Weighted clusters for the mixed-spin (1, 1/2) Heisenberg model on a modulated square lattice, J = (1, −1, 0.5)

Spins 1 (A sites) and 1/2 (B and C sites) sit on an infinite square lattice with a periodic pattern of couplings. Its 2D cell has eight sites (A1, A2, B1 to B4, C1, C2), and B1(0,−1) is B1 shifted by (0,−1) cells. Each cell's 16 bonds form three symmetry classes:
class 1, J₁ = 1: A1–B3, A1–B4, A2–B1(0,−1), A2–B2 (making three-site paths)
class 2, J₂ = −1: B1–C1, B1–C2, B2–C1, B2–C2(1,−1), B3–C1, B3–C2(0,−1), B4–C1(−1,0), B4–C2 (making a connected net)
class 3, J₃ = 0.5: A1–B1, A1–B2(−1,0), A2–B3, A2–B4(1,−1) (making three-site paths)
H = Σ J Sᵢ·Sⱼ counts each bond once, with ħ = 1. Bound the ground-state energy per site, e.

Bounds are rounded outwards (lower ones down, upper ones up). Unless stated otherwise, gaps and percentages come from the printed numbers.

Let c₁, c₂, c₃ be the means of ⟨S·S⟩ over each class. Then e = 0.5 c₁ − c₂ + 0.25 c₃. Adding angular momenta shows c₁ ≥ −1 on a bond, −c₂ ≥ −1/4 on a bond and c₁ + c₃ ≥ −3/2 on a two-arm star (B1, A1, A2(0,1)). Multiplying by 0.25, 1 and 0.25 and summing gives e ≥ −0.8750.

Any state bounds e from above. These repeat a unit along the given cell vectors, perhaps with commuting or disjoint gates on top, so that interval arithmetic can evaluate them on the infinite lattice.
optimized unit | repeated by | e ≤
eight unentangled spins | (1,0) (0,1) | −0.625 + 10⁻⁶
eight spins with 16 commuting gates exp(−iθSᶻSᶻ), one a bond, in local axes | (1,0) (0,1) | −0.7156
two 8-site clusters | (1,0) (0,2) | −0.7152
two 8-site clusters joined by four 4-site gates | (1,0) (0,2) | −0.7328

For Anderson's cluster bound, spread one cell's total couplings, 4 for c₁, −8 for c₂ and 2 for c₃, over the matching terms in a cluster, to make an operator W. Averaged over its symmetry copies, ⟨W⟩ = 8e in the ground state, so e ≥ λ/8 for its lowest eigenvalue λ. The weights can be tuned, and other terms added with weights that cancel over equivalent places, since neither changes that average. These are six of 50 clusters tried with tuned weights, each the best trade-off of bound and simplicity in its size range, except VI, picked as a weaker contrast:
I, B1 with three of its four neighbours and two further sites: B1, A1, C1, C2, B3, B4
II, A1 with its four neighbours and two further sites: A1, B3, B4, B1, B2(−1,0), C1, C2(0,−1)
III, A1 with its four neighbours and four further sites: A1, B1, B2(−1,0), B3, B4, C1, C2, C1(−1,0), C2(0,−1)
IV, B1 with its four neighbours and seven further sites: B1, A1, A2(0,1), B2(−1,0), C1, C2, B3, B4, B3(0,1), B4(1,0), C1(−1,0), C2(0,−1)
V, A1 with its four neighbours and eight further sites: A1, B1, B2(−1,0), B3, B4, A2(−1,0), A2(0,1), A2, A2(−1,1), C1, C2, C1(−1,0), C2(0,−1)
VI, A1 with its four neighbours and eight further sites: A1, B1, B2(−1,0), B3, B4, C1, C2, C1(−1,0), C2(0,−1), B3(−1,0), B3(0,1), B4(1,0), B4(0,−1)

The table has certified lower bounds on e, with the number of free weights in brackets. The gap is from a row's best bound to the best trial state's energy, relative to that energy's magnitude, 0.7328.
cluster | sites | bonds by class | equal weights | tuned weights | added pair terms | added four-site terms | gap | seconds
I | 6 | 2+4+1 | −0.8214 | −0.8206 (1) | none free | none free | 12% | <0.1
II | 7 | 2+4+2 | −0.7975 | −0.7819 (2) | −0.7817 (3) | −0.7816 (6) | 6.7% | 0.1
III | 9 | 2+8+2 | −0.7880 | −0.7747 (1) | −0.7747 (2) | none free | 5.7% | 0.3
IV | 12 | 3+10+4 | −0.7986 | −0.7664 (7) | −0.7541 (17) | not run | 2.9% | 2
V | 13 | 4+8+4 | −0.7798 | −0.7624 (3) | −0.7542 (8) | not run | 2.9% | 14
VI | 13 | 2+12+2 | −0.7976 | −0.7747 (2) | −0.7700 (6) | not run | 5.1% | 2
On IV, tuned weights close 49% of the gap from −0.7986 and added pair terms 19%. The 12 sites of IV beat the 13 of VI by 0.0159.

Number the sites of IV from 1 to 12. Each row's terms share its weight evenly.
for | terms | equal weight | mean in a ground state of that W | tuned weight
c₁ | 1–3 | 4/3 | −0.869 | 0.98
c₁ | 2–7, 2–8 | 8/3 | −0.858 | 3.02
c₂ | 1–5, 1–6 | −1.6 | 0.211 | −1.98
c₂ | 4–11, 4–12 | −1.6 | 0.246 | 0.7
c₂ | 5–7, 6–8 | −1.6 | 0.199 | −2.52
c₂ | 5–10, 6–9 | −1.6 | 0.237 | 0.32
c₂ | 7–12, 8–11 | −1.6 | 0.203 | −4.52
c₃ | 1–2 | 0.5 | −0.374 | 1.21
c₃ | 2–4 | 0.5 | −0.557 | 0.54
c₃ | 3–9, 3–10 | 1 | −0.722 | 0.25
Equal weights let c₃ be −0.722 on 3–9 but −0.374 on the equivalent 1–2. Tuning gives these two terms the weights 0.13 and 1.2, and both means become −0.606 in a mixture of the tuned W's lowest states. For total Sᶻ = 0, 1, 2, 3, 4, W's lowest levels are −6.1313, −6.1313, −6.1313, −6.1304, −5.6675, and no other sector goes below the least of them. With these rounded weights, interval Cholesky factorization proves W ≥ −6.1313, so e ≥ −0.7665. The table's −0.7664 comes from a separate certificate, with the weights tuned to seven decimals.

That optimum still tells apart operators that the lattice makes equivalent. Added terms equalize the sets (a) and (b) in turn, each the best of up to four tried, using four of the ten further free weights.
set | added terms | mean just before its turn | weight
(a) | S·S on 2–5, 2–6 | −0.484 | 0.35
(a) | S·S on 2–11, 2–12 | −0.481 | 0.91
(a) | S·S on 3–5, 3–6 | −0.596 | −1.26
(b) | S·S on 1–7, 1–8 | 0.231 | 1.22
(b) | S·S on 1–9, 1–10 | 0.211 | −1.76
(b) | S·S on 4–7, 4–8 | 0.233 | 0.54
The ten earlier weights are now 2.08, 1.92, −10.09, 0.32, 0.16, 0.88, 0.73, 1.64, 0.55, −0.19. With this rounding, W ≥ −6.0359, so e ≥ −0.7545, a gain of 0.012. With unrounded weights, the two steps bring 72% and 28% of the gain. The table's −0.7541 comes from a separate certificate, with all 17 free weights tuned to seven decimals.

The best lower bound is the table's entry for IV with added pair terms, whose certificate isn't printed. So −0.7541 ≤ e ≤ −0.7328, which is 0.1078 to 0.1291 below the unentangled state's −0.625. Quantum Monte Carlo on 800 sites at temperature 1/20 gives an uncertified −0.7379 ± 0.0002, 76% of the way from the lower bound to the upper.
uncertified mean | optimum of cluster IV | best trial state | difference × coefficient in e
c₁ | −0.7706 | −0.7578 | 0.0064
c₂ | 0.2324 | 0.2249 | 0.0075
c₃ | −0.5450 | −0.5165 | 0.0071
The last column adds up to 0.0210, which differs from cluster IV's gap of 0.0213 owing to rounding.

Retuning cluster IV, without added terms, at other values of J₃ gives these bounds, beside its uncertified means:
J₃ | e ≥ | c₁ | c₂ | c₃
−0.1 | −0.6360 | −0.89 | 0.20 | −0.15
0.1 | −0.6609 | −0.85 | 0.22 | −0.37
0.3 | −0.7080 | −0.80 | 0.22 | −0.55
0.7 | −0.8286 | −0.75 | 0.23 | −0.64
0.9 | −0.8945 | −0.71 | 0.23 | −0.68
1.3 | −1.0329 | −0.69 | 0.23 | −0.70
Used as a trial state at another J₃, the original ground state has energy e + (0.5 c₃)(J₃ − 0.5), which can't be below that row's bound. Since e ≤ −0.7328, J₃ = 1.3 gives c₃ ≥ (−1.0329 + 0.7328)/0.4 ≥ −0.751 and J₃ = 0.1 gives c₃ ≤ (−0.6609 + 0.7328)/(−0.2) ≤ −0.359.